Ground state of 3 logarithmic charges on the real line beside 1 fixed charge

3 classical unit charges move on the real line, with the pair energy −ln|x − x′|. Each also has the energy U(x) = x²/2 − x − (3/2) ln|x|, from a displaced harmonic trap and a charge 3/2 fixed at 0. Find the lowest energy E₀, and how many charges lie on each side of 0.

Bounds, including the cost of any other n, are rounded outwards (lower ones down, upper ones up). Gaps come from the printed bounds.

With the order fixed, and the number n of charges left of 0, every term is convex, so the energy lies above its tangent plane and a stationary point is that sector's minimum. Following Stieltjes, let y = Π(x − x_i). The force on x_i from the other mobile charges is y″/(2y′), and must equal U′ = x − 1 − (3/2)/x. So xy″ + (−2x² + 2x + 3)y′ vanishes at all 3 zeros of y, and is a multiple of y. The leading power fixes the factor as −6x + λ, with λ still free.

Moving −6xy to the left leaves a tridiagonal eigenvalue problem for λ:
1 ↦ 6x
x ↦ 4x² + 2x + 3
x² ↦ 2x³ + 4x² + 8x
x³ ↦ 6x³ + 15x²
The leading minors of λ minus this matrix, by the three-term recursion, are
λ
λ² − 2λ − 18
λ³ − 6λ² − 42λ + 72
λ⁴ − 12λ³ − 36λ² + 384λ + 108

The last has 4 real roots. Each gives a y with a different n, as isolating its zeros in interval arithmetic shows, so every sector is covered. Σx and E use the unrounded zeros.
λ | Σx | zeros | n | E, at least
−5.675 | 5.838 | 0.972, 1.907, 2.96 | 0 | −2.3926
−0.275 | 3.137 | −1.064, 1.518, 2.684 | 1 | −2.441334
5.612 | 0.194 | −1.466, −0.614, 2.274 | 2 | 0.3606
12.338 | −3.169 | −1.791, −0.984, −0.394 | 3 | 6.2894
Each sector attains its E, so −2.441334 ≤ E₀ ≤ −2.441333, with n = 1. Any other n costs at least 0.048 more. For n = 1, y ≈ x³ − 3.137x² − 0.3970x + 4.334.

Cluster bounds, for comparison. Averaging over all subsets of m charges, E is 6/(m(m − 1)) times the mean energy of a subset in the weaker field tU, with t = (m − 1)/2. The same equation gives a subset's minimum. The last column is the gap per pair, relative to the unit coupling.
m | t | best positions | minimum | factor | lower bound | gap
2 | 1/2 | 1.12, 2.762 | −1.06312 | 3 | −3.190 | 25%